Beyond T2 with three-electron density matrices: 1,1-dichloroethylene (C₂H₂Cl₂) with C1–C2 at 2.6 Å, (8e, 8o)

The model geometry is planar C2v, with these bond lengths in Å: C1–C2 1.32; C2–Cl1, C2–Cl2 1.72; C1–H1, C1–H2 1.07. Angles: Cl1–C2–C1 123°, H1–C1–C2 121°. From there C1–C2 is set to 2.6 Å, the pieces moving rigidly. H is the Coulomb Hamiltonian of 8 electrons in the 8 natural orbitals of a ¹A₁ CASSCF/6-31G solution, with 20 inner orbitals (9 a₁, 2 a₂, 2 b₁, 7 b₂) kept full. This finite model is defined by its integrals in double precision, and its lower bounds say nothing about the continuum.

Orbitals (C2v labels; main atomic weights):
1 (a₁): σ(C–H); C1 2s 50%, H 1s 42%
2 (b₂): σ(C–H); C1 2p 56%, H 1s 43%
3 (a₁): σ(C1–C2); C1 2p 36%, C2 2p 31%, C2 2s 18%
4 (b₁): π(C1–C2); C1 2p 50%, C2 2p 45%
5 (b₁): π*(C1–C2); C1 2p 50%, C2 2p 45%
6 (a₁): σ*(C1–C2); C1 2p 40%, C2 2p 23%, C2 2s 17%
7 (a₁): σ*(C–H); H 1s 54%, C1 2s 29%
8 (b₂): σ*(C–H); H 1s 56%, C1 2p 42%

The determinant Φ with occupations |22220000⟩ lies at −995.3053 hartree. E is H's lowest singlet eigenvalue, in millihartree (mEh) from there, and −E will be called the correlation energy. How much of the gap that the two-electron conditions leave do the four three-electron conditions close, and which of them matter?

Energy bounds are rounded outwards (lower ones down, upper ones up). The gaps and percentages that follow come from the printed numbers, except the last sentence's shares, which are rounded to add up to 100%.

⟨H⟩ is linear in the one- and two-electron density matrices (the moments), so its minimum under conditions that every state obeys is a lower bound, here certified in interval arithmetic. The minimizing moments are called the optimum. With annihilators a, occupations n = a†a and their total N, ⟨B†B⟩ ≥ 0 for any linear combination B of monomials aa (D), a†a† (Q) or a†a (G). For aaa (T1) or a†aa (T2), the three-electron terms cancel in ⟨B†B + BB†⟩ ≥ 0. The moments are spin-invariant, and obey the sum rules ⟨X(N − 8)⟩ = ⟨XS_z⟩ = 0 for X = 1 or a†a.

Full CI (492 ¹A₁ functions) gives a state Ψ with the leading weights |22220000⟩ 0.441, |22202000⟩ 0.261, |22111100⟩ 0.136, |22020200⟩ 0.075, |22002200⟩ 0.060, |11220011⟩ 0.0026. With such a weight, Φ may lie well above the Hartree–Fock determinant, which would make relative gaps look smaller. Ψ proves E ≤ −303.1859 and is numerically exact, so a lower bound's gap to that is its own slack. With two-electron moments alone:
conditions | E ≥ | gap | gap over −E | seconds
DQG | −325.5 | 22.3141 | 7.4% | 0.3
DQG+T1 | −310.09 | 6.9041 | 2.3% | 0.7
DQG+T1+T2 | −304.218 | 1.0321 | 0.34% | 3.7

T1 and T2 each ask only that a sum of two squares be positive. With three-electron moments as further unknowns, each square can be held positive alone: ⟨B†B⟩ ≥ 0 for B of type aaa (D3) and a†a†a† (Q3), which add up to T1, and a†aa (E3) and a†a†a (F3), which add up to T2. The sum rules, now also with X = a†a†aa, tie the 56 electron triples to the 28 pairs. The unknowns grow from 352 to 4,488, and the new conditions are matrices of these sizes, by spatial symmetry.
operators | a₁ | a₂ | b₁ | b₂
D3, Q3, spin 1/2 | 52 | 32 | 42 | 42
D3, Q3, spin 3/2 | 12 | 16 | 14 | 14
E3, F3, spin 1/2 | 160 | 96 | 128 | 128
E3, F3, spin 3/2 | 64 | 48 | 56 | 56

Each line below adds some of them to DQG+T1+T2. An eigenvalue is the least value of a condition's mean square over B with coefficients of norm 1, and the last column has those below −10⁻⁵ of the conditions left out, at the optimum found. That optimum is uncertified. Its three-electron moments do not enter ⟨H⟩ and need not be unique, so one violated inequality can sometimes be mended at no cost, even where the whole condition cannot.
added | E ≥ | gap over −E | share of the DQG+T1+T2 gap closed | seconds | eigenvalues
D3 and Q3 | −304.211 | 0.34% | 0.7% | 93 | E3 −0.012, F3 −0.011
E3 | −303.618 | 0.14% | 58% | 83 | D3 −0.00004, Q3 −0.0020, F3 −0.0026
F3 | −303.513 | 0.11% | 68% | 71 | D3 −0.0029, Q3 −0.00008, E3 −0.0033
E3 and F3 | −303.2913 | 0.035% | 90% | 93 | D3 −0.00002, Q3 −0.00005
all four | −303.2833 | 0.032% | 91% | 92 | –

With D3 and Q3, the optimum violates E3, for example on orbitals 3 [σ(C1–C2)], 4 [π(C1–C2)], 5 [π*(C1–C2)] and 6 [σ*(C1–C2)]. Take B₁ = a†₆↓a₄↓a₄↑ and B₂ = a†₃↓a₅↑a₄↓.
rounded mean of | Ψ | optimum
B₁†B₁ = n₄↑n₄↓(1−n₆↓) = n₄↑n₄↓ − n₄↑n₄↓n₆↓ | 0.4498 | 0.4522
B₂†B₂ = (1−n₃↓)n₄↓n₅↑ | 0.0168 | 0.0170
B₁†B₂ = −n₄↓a†₃↓a†₄↑a₆↓a₅↑ | 0.0864 | 0.0931
In the last column the cross term's size exceeds the Cauchy–Schwarz limit √(0.4522×0.0170) = 0.0877. For B = B₁ − 5B₂, ⟨B†B⟩ = 0.4522 + 25×0.0170 − 10×0.0931 = −0.0538, against 0.0058 in Ψ. T2 lets this pass, because the optimum's ⟨BB†⟩ is about 0.28, which makes up for it. Imposing this 2×2 block alone gives E ≥ −304.206, closing 0.5% of the gap of that rung.

With E3, the optimum violates F3, for example on orbitals 2 [σ(C–H)], 3 [σ(C1–C2)], 4 [π(C1–C2)], 5 [π*(C1–C2)] and 6 [σ*(C1–C2)]. Take B₁ = a†₆↑a†₆↓a₄↓, B₂ = a†₃↑a†₃↓a₄↓ and B₃ = a†₂↑a†₂↓a₅↓.
rounded mean of | Ψ | optimum
B₁†B₁ = n₄↓(1−n₆↑)(1−n₆↓) = n₄↓ − n₄↓n₆↑ − n₄↓n₆↓ + n₄↓n₆↑n₆↓ | 0.45058 | 0.45246
B₂†B₂ = (1−n₃↑)(1−n₃↓)n₄↓ | 0.07659 | 0.07655
B₃†B₃ = (1−n₂↑)(1−n₂↓)n₅↓ | 0.00286 | 0.00297
B₁†B₂ = n₄↓a†₃↑a†₃↓a₆↓a₆↑ | −0.18525 | −0.18579
B₁†B₃ = a†₄↓a₆↓a₆↑a†₂↑a†₂↓a₅↓ = a†₂↑a†₂↓a†₄↓a₆↓a₆↑a₅↓ | −0.00050 | −0.00409
B₂†B₃ = a†₄↓a₃↓a₃↑a†₂↑a†₂↓a₅↓ = a†₂↑a†₂↓a†₄↓a₅↓a₃↓a₃↑ | 0.00024 | 0.00299
For B = 2B₁ + 5B₂ − 2B₃, the last column gives ⟨B†B⟩ = 4×0.45246 + 25×0.07655 + 4×0.00297 − 20×0.18579 + 8×0.00409 − 20×0.00299 = −0.00741, against 0.02271 in Ψ. T2 lets this pass, because the optimum's ⟨BB†⟩ is about 6.8, which makes up for it. Imposing this 3×3 block alone gains next to nothing.

With F3, the optimum violates E3, for example on orbitals 3 [σ(C1–C2)], 4 [π(C1–C2)], 5 [π*(C1–C2)], 6 [σ*(C1–C2)] and 8 [σ*(C–H)]. Take B₁ = a†₆↓a₄↓a₄↑, B₂ = a†₆↓a₅↓a₅↑ and B₃ = a†₃↓a₈↓a₈↑.
rounded mean of | Ψ | optimum
B₁†B₁ = n₄↑n₄↓(1−n₆↓) = n₄↑n₄↓ − n₄↑n₄↓n₆↓ | 0.44985 | 0.45115
B₂†B₂ = n₅↑n₅↓(1−n₆↓) | 0.26620 | 0.26528
B₃†B₃ = (1−n₃↓)n₈↑n₈↓ | 0.00112 | 0.00107
B₁†B₂ = (1−n₆↓)a†₄↑a†₄↓a₅↓a₅↑ | −0.34595 | −0.34581
B₁†B₃ = a†₄↑a†₄↓a₆↓a†₃↓a₈↓a₈↑ = −a†₃↓a†₄↑a†₄↓a₈↓a₈↑a₆↓ | −0.00018 | −0.00020
B₂†B₃ = a†₅↑a†₅↓a₆↓a†₃↓a₈↓a₈↑ = −a†₃↓a†₅↑a†₅↓a₈↓a₈↑a₆↓ | 0.00013 | −0.00127
For B = 3B₁ + 4B₂ + 3B₃, the last column gives ⟨B†B⟩ = 9×0.45115 + 16×0.26528 + 9×0.00107 − 24×0.34581 − 18×0.00020 − 24×0.00127 = −0.01906, against 0.01501 in Ψ. T2 lets this pass, because the optimum's ⟨BB†⟩ is about 7.2, which makes up for it. Imposing this 3×3 block alone gains next to nothing.

The optima can be compared with Ψ. In this selection, n with no arrow counts both spins, and S is an orbital's spin.
rounded mean of | Ψ | all four | DQG+T1+T2 | DQG
n₁ | 1.981 | 1.981 | 1.981 | 1.971
n₂ | 1.975 | 1.975 | 1.974 | 1.967
n₃ | 1.581 | 1.582 | 1.583 | 1.615
n₄ | 1.198 | 1.199 | 1.214 | 1.211
n₅ | 0.800 | 0.799 | 0.782 | 0.775
n₆ | 0.422 | 0.422 | 0.423 | 0.403
n₇ | 0.021 | 0.022 | 0.022 | 0.029
n₈ | 0.021 | 0.021 | 0.022 | 0.029
a†₅↑a†₅↓a₄↓a₄↑ | −0.415 | −0.415 | −0.413 | −0.454
a†₆↑a†₆↓a₃↓a₃↑ | −0.313 | −0.313 | −0.312 | −0.355
a†₈↑a†₈↓a₂↓a₂↑ | −0.066 | −0.066 | −0.066 | −0.072
S₃·S₄ | −0.083 | −0.082 | −0.085 | −0.046
S₄·S₆ | −0.054 | −0.054 | −0.051 | −0.012

So −303.2833 ≤ E ≤ −303.1859. The three-electron conditions divide the gap by about 1.0321/0.0974 = 11, for 25 times the run time. What is left is the sum of the certificate's squares in Ψ. In the one found, before rounding, E3 holds 48%, F3 holds 46%, Q3 holds 4% and the others 2%.